Three bosons on a ring with a barrier

Three bosons (ħ = m = 1) move in the continuum on a ring of circumference 16, with −8 ≤ x ≤ 8, in the potential v(x) = 0.2χ[−0.5, 0.5], where χ is 1 on its interval and 0 elsewhere. They have the Rydberg-dressed repulsion w(r) = 1/[1 + r⁶] along the chord r = (16/π)|sin(πΔx/16)|. E is the lowest level without flux. What does a flux Φ of half a quantum do?

Bounds, including those on one-particle levels, are rounded outwards (lower ones down, upper ones up). Gaps come from the printed numbers.

The lowest one-particle levels are:
Φ | orbital | free wavenumber | energy to first order in v | certified at least
0 | 1 | 0 | 0 + 0.013 | 0.008
0 | 2, 3 | ±(1/8)π | 0.077 + 0.012 ± 0.012 | 0.077, 0.100
0 | 4, 5 | ±(1/4)π | 0.308 + 0.013 ± 0.011 | 0.309, 0.332
½ | 1, 2 | ±(1/16)π | 0.019 + 0.013 ± 0.012 | 0.019, 0.038
Dropping w gives E ≥ 3 × 0.008 = 0.024.

A preliminary trial state gives E ≤ 0.19. Bazley's inequality w ≥ P[P(w + c)⁻¹P]⁻¹P − c holds for any projection P and shift c > 0. If P keeps the orbital products with energy under the cutoff 0.19 + 3c, all others stay at or above 0.19, and a finite matrix gives the bound. Projected singly, the pairs in the orbitals (1,1,1), even or odd under exchange, would trade means for harmonic means:
pair | number | ⟨w⟩ | 1/⟨1/(w + 0.02)⟩ − 0.02
(1,1) even | 3 | 0.145 | 0.008
First order is about 0.024 + 3 × 0.145 ≈ 0.459. The cutoff 0.25 keeps seven states and gives 0.064. The best trial state's main configurations in the first eight orbitals have these uncertified weights.
orbitals | energy | in that matrix's lowest state | in the best trial state
(1,1,1) | 3 × 0.008 = 0.024 | 0.9621 | 0.6280
(1,2,2) | 0.008 + 2 × 0.077 = 0.162 | 0.0199 | 0.1201
(1,1,3) | 2 × 0.008 + 0.100 = 0.116 | 0.0091 | 0.0719
(1,3,3) | 0.008 + 2 × 0.100 = 0.208 | 0.0089 | 0.0666
(2,3,4) | 0.077 + 0.100 + 0.309 = 0.486 | left out | 0.0357
(2,2,5) | 2 × 0.077 + 0.332 = 0.486 | left out | 0.0204
(1,4,4) | 0.008 + 2 × 0.309 = 0.626 | left out | 0.0155
all others | – | under 0.0005 | 0.0418

Rayleigh–Ritz gives upper bounds, and gaps are relative to w's effect, 0.156.
c | cutoff | states | lower | upper | gap | time
0.02 | 0.25 | 7 | 0.06 | 0.29 | 147% | 40 ms
0.1 | 0.49 | 19 | 0.11 | 0.24 | 83% | 50 ms
0.3 | 1.09 | 52 | 0.158 | 0.188 | 19% | 50 ms
0.7 | 2.29 | 149 | 0.1755 | 0.1808 | 3.4% | 70 ms
1.5 | 4.69 | 394 | 0.17889 | 0.17956 | 0.43% | 0.15 s
3 | 9.19 | 1044 | 0.17922 | 0.17951 | 0.19% | 0.83 s
At the fixed cutoff 4.69, c = 0.075 gives 0.17434, c = 0.75 gives 0.17841, c = 1.5 gives 0.17889 and c = 1.65 gives only the omitted states' 4.69 − 3 × 1.65 = −0.26. Altogether 0.17922 ≤ E ≤ 0.17951.

The same method encloses the other state.
state | bound without w | main orbitals and weight | lower | upper | minus E
lowest level at Φ = ½ | 0.057 | (1,2,2), 42% | 0.22615 | 0.22643 | [0.04664, 0.04721]
The flux raises the ground state by between 0.04664 and 0.04721.

Other repulsions give:
w | ground state at Φ = 0 | at Φ = ½ | shift
0.1/[1 + r⁶] | [0.06086, 0.06089] | [0.10461, 0.10464] | [0.04372, 0.04378]
0.25/[1 + r⁶] | [0.09776, 0.09785] | [0.14586, 0.14595] | [0.04801, 0.04819]
0.5/[1 + r⁶] | [0.13714, 0.13734] | [0.18560, 0.18580] | [0.04826, 0.04866]
1.5/[1 + r⁶] | [0.20109, 0.20171] | [0.24697, 0.24756] | [0.04526, 0.04647]